A correlation in the Ising antiferromagnet on the square–hexagon–dodecagon lattice

The infinite square–hexagon–dodecagon lattice has sites A to L in each cell (x,y). The bonds are A–B, A–C, A–L(0,−1), B–D, B–K(1,−1), C–D, C–E, D–F, E–G, E–H, F–I, F–J, G–J(−1,0), G–K, H–I, H–K, I–L, J–L and their translates, where a bare letter means cell 0. Each site has a spin + or −, and δᵢⱼ is 1 for equal spins and 0 otherwise. The Boltzmann weight has a factor (2/5)^δᵢⱼ for each bond. Up to a shift of the energy's zero, that is H = −ΣJσᵢσⱼ with βJ = −0.458. Bound ⟨δᵢⱼ⟩ on sites D and F, averaged over the lattice's symmetries, in any periodic Gibbs state.

Bounds are rounded outwards (lower ones down, upper ones up), and the gaps between them come from the printed numbers.

Averaging over lattice symmetries and reversing all spins keeps a state Gibbs. In a Gibbs state any finite set of free sites has Boltzmann probabilities given its boundary (the Dobrushin–Lanford–Ruelle equations), but the boundary's distribution is unknown. So any quantity's average lies between its least and greatest conditional mean, and terms that average to zero by symmetry may be added to it first. The tables give these conditional means, with one boundary state for each distinct row of means, and in each ⟨X⟩ is the wanted average.

Let site 0 = A be free, with the boundary 1 = B, 2 = C, 3 = L(0,−1). Take X = δ₀₃.
boundary | odds +:− | X
+++ | 8:125 | 8/133
++− | 2:5 | 5/7
+−+ | 2:5 | 2/7
X is least at +++, so ⟨X⟩ ≥ 8/133. X is greatest at ++−, so ⟨X⟩ ≤ 5/7.

Let sites 0 = A and 1 = B be free, with the boundary 2 = C, 3 = L(0,−1), 4 = D, 5 = K(1,−1). Take X = (δ₀₃ + δ₁₅)/2, Y = δ₀₁ and V = δ₂₄. By symmetry ⟨Y⟩ = ⟨V⟩.
boundary | odds ++:+−:−+:−− | X | Y | V | X + (1/5)(Y − V)
++++ | 16:250:250:625 | 38/163 | 0.5618 | 1 | 0.145
+++− | 8:20:125:50 | 7/29 | 2/7 | 1 | 20/203
++−+ | 8:20:125:50 | 23/58 | 2/7 | 0 | 0.454
++−− | 40:16:625:40 | 8/103 | 80/721 | 0 | 0.100
+−+− | 2:5:5:2 | 1/2 | 2/7 | 1 | 0.357
+−−+ | 2:5:5:2 | 1/2 | 2/7 | 0 | 0.557
X + (1/5)(Y − V) is least at +++−, so ⟨X⟩ ≥ 20/203. X is greatest at +−+− and +−−+, so ⟨X⟩ ≤ 1/2.

Let sites 0 = K(1,−1), 1 = A and 2 = B be free, with the boundary 3 = G(1,−1), 4 = H(1,−1), 5 = C, 6 = L(0,−1), 7 = D. Take X = δ₀₂, Y = δ₀₇, V = (δ₂₄ + δ₅₆)/2 and W = δ₅₆. By symmetry ⟨Y⟩ = ⟨V⟩ and ⟨Y⟩ = ⟨W⟩.
boundary | X | Y | V | W | X + (7/6)(Y − V) − (2/3)(Y − W) | X + (9/26)(Y − V) − (1/23)(Y − W)
+++++ | 0.328 | 0.152 | 486/611 | 1 | 0.143 | 0.142
++++− | 352/2807 | 2575/2807 | 381/401 | 1 | 1198/8421 | 0.118
+++−+ | 19/44 | 29/154 | 19/88 | 0 | 0.274 | 0.414
+++−− | 4/23 | 145/161 | 19/46 | 0 | 0.1423 | 0.304
++−−+ | 491/931 | 206/931 | 9/14 | 1 | 0.555 | 0.415
++−−− | 230/931 | 815/931 | 6/7 | 1 | 0.351 | 0.259
+−+++ | 2/7 | 163/308 | 69/88 | 1 | 0.302 | 0.218
+−++− | 2/7 | 103/161 | 27/46 | 1 | 0.587 | 0.320
+−+−+ | 2/7 | 29/49 | 5/14 | 0 | 0.165 | 0.341
+−+−− | 2/7 | 29/49 | 1/7 | 0 | 0.415 | 0.4154
+−−−+ | 2/7 | 103/161 | 21/23 | 1 | 0.207 | 0.207
+−−−− | 2/7 | 163/308 | 63/88 | 1 | 0.382 | 0.242
X + (7/6)(Y − V) − (2/3)(Y − W) is least at ++++−, so ⟨X⟩ ≥ 1198/8421. X + (9/26)(Y − V) − (1/23)(Y − W) is greatest at +−+−−, so ⟨X⟩ ≤ 0.4154.

Using every such identity gives a linear program for the boundary states' probabilities. Each row below adds one set of free sites, which replaces any that it contains. Gaps are relative to |⟨δᵢⱼ⟩ − 1/2|, the distance from random states, which is 0.223 at the Monte Carlo estimate ⟨δᵢⱼ⟩ ≈ 0.277.
region added | unknowns | ⟨δᵢⱼ⟩ ≥ | ⟨δᵢⱼ⟩ ≤ | gap | time
each single site | 4 | 0.060 | 0.715 | 294% | <0.01 s
L(0,−1), A | 6 | 0.110 | 0.562 | 203% | <0.01 s
A, B | 12 | 0.134 | 0.422 | 129% | 0.01 s
A, C | 18 | 0.134 | 0.409 | 123% | 0.02 s
A, B, C | 14 | 0.143 | 0.390 | 111% | 0.02 s
K(1,−1), A, B | 24 | 0.172 | 0.376 | 91% | 0.03 s
A, B, C, D | 21 | 0.172 | 0.376 | 91% | 0.02 s
A, B, C, D, E | 16 | 0.210 | 0.332 | 55% | 0.02 s
J(0,−1), L(0,−1), G(1,−1), K(1,−1), A, B | 26 | 0.212 | 0.331 | 53% | 0.03 s
J(0,−1), L(0,−1), G(1,−1), K(1,−1), A, B, C | 48 | 0.226 | 0.323 | 43% | 0.1 s

In row 10, the range is [0.166, 0.418] from one region and its own symmetries alone, the same with identities between single sites and [0.226, 0.323] with those between pairs. The largest shifts, in total variation, that each neighbour alone can cause in a site's distribution sum to as much as 3×3/7 ≈ 1.29, so Dobrushin's criterion does not apply. With the weight (2/5)^(δᵢⱼ) changed to w^(δᵢⱼ), row 10 gives [0.016, 0.281] at w = 1/6, [0.065, 0.290] at w = 1/4, [0.365, 0.383] at w = 3/5 and [0.427, 0.431] at w = 3/4.